Frustrating spins 1/2 and 3/2 on a tetrahedron with a bridging site beside each edge

Sites 1, 2, 3, 4 have spin s = 3/2; sites 5…10 have spin s = 1/2. H = Σ J Sᵢ·Sⱼ over 18 bonds:
J = 1 on 1–5, 1–6, 1–7, 2–5, 2–8, 2–9, 3–6, 3–8, 3–10, 4–7, 4–9, 4–10
J = x on 1–2, 1–3, 1–4, 2–3, 2–4, 3–4
As x rises from 0, bound the first point x* at which the ground state's total spin changes.

Bounds are rounded outwards (lower ones down, upper ones up), and the intercepts and slopes of the states' lines are rounded up. Percentages come from the printed bounds.

Write H = A + xB. For x ≤ 0, Lieb–Mattis applies to the sublattices {1,2,3,4} and {5…10}, of spins 4×3/2 = 6 and 6×1/2 = 3, so S = 3. Let E be the lowest energy with S = 3, and F that of the other 9 sectors. Certified diagonalization (0.3 s) gives, at x = 0:
S | multiplets | energy ≥ | slope ⟨B⟩ ≤
0 | 166 | −8.406 | −4.486
1 | 438 | −9.388 | 0.793
2 | 564 | −10.482 | 5.814
3 | 532 | −11.656 | 12.017
4 | 396 | −9.422 | 12.241
5 | 236 | −6.650 | 12.614
6 | 111 | −3.399 | 12.868
The 3 sectors left out have energy ≥ 0.338.

Split B into solvable pieces, with S(…) summing spins:
  0.5 S(1,2,3,4)² ≥ 0
Subtract the squares' s(s+1) terms, 2×3.75 = 7.5. So B ≥ −7.5. By Weyl, F ≥ −10.482 − 7.5x while E's state at x = 0 gives E ≤ −11.655 + 12.017x, so x* ≥ 1.173/19.517 ≥ 0.0601.

E and F are concave, so they lie above their chords and below their states' lines ⟨A⟩ + x⟨B⟩. The spin holds while one of E's lines is under F's chords, and has changed once one of F's lines is under E's chords. A coarse scan first finds the spin changed at x = 0.5, so start there.
x = 0.5: E ≥ −7.491 with line −7.032 − 0.916x, and F ≥ −10.929 (S = 0) with line −8.189 − 5.479x.
  −11.655 + 12.017x minus F's chord is −1.173 at 0 and 5.2825 at 0.5, so x* ≥ 0.5×1.173/6.4555 ≥ 0.090.
  −8.189 − 5.479x minus E's chord is 3.467 at 0 and −3.4375 at 0.5, so x* ≤ 0.5×3.467/6.9045 ≤ 0.26.
x = 0.2: E ≥ −9.355 with line −11.515 + 10.808x, and F ≥ −9.419 (S = 2) with line −10.347 + 4.649x.
  −11.515 + 10.808x minus F's chord is −1.033 at 0 and 0.0656 at 0.2, so x* ≥ 0.2×1.033/1.0986 ≥ 0.1880.
  −10.347 + 4.649x minus E's chord is 1.309 at 0 and −0.0622 at 0.2, so x* ≤ 0.2×1.309/1.3712 ≤ 0.1910.
x = 0.19: E ≥ −9.4628 with line −11.5339 + 10.901x, and F ≥ −9.465 (S = 2) with line −10.3651 + 4.7376x.
  −11.5339 + 10.901x minus F's chord is −1.0519 at 0 and 0.00229 at 0.19, so x* ≥ 0.19×1.0519/1.05419 ≥ 0.1895.
  −10.3651 + 4.7376x minus E's chord is 1.2909 at 0 and −0.002156 at 0.19, so x* ≤ 0.19×1.2909/1.293056 ≤ 0.1897.

So 0.1895 ≤ x* ≤ 0.1897. The width is 0.11% of the lower end, and Weyl's bound reached 32% of that end. To first order in x, S = 2 would cross at (−10.482 + 11.656)/(12.017 − 5.814) ≈ 0.189. Classical spins start to cant near 0.167. Further diagonalization finds a ground state with S = 2 at x = 0.191; S = 0 at x = 0.5, 1, 1.5, 2, 3, 5 and 10.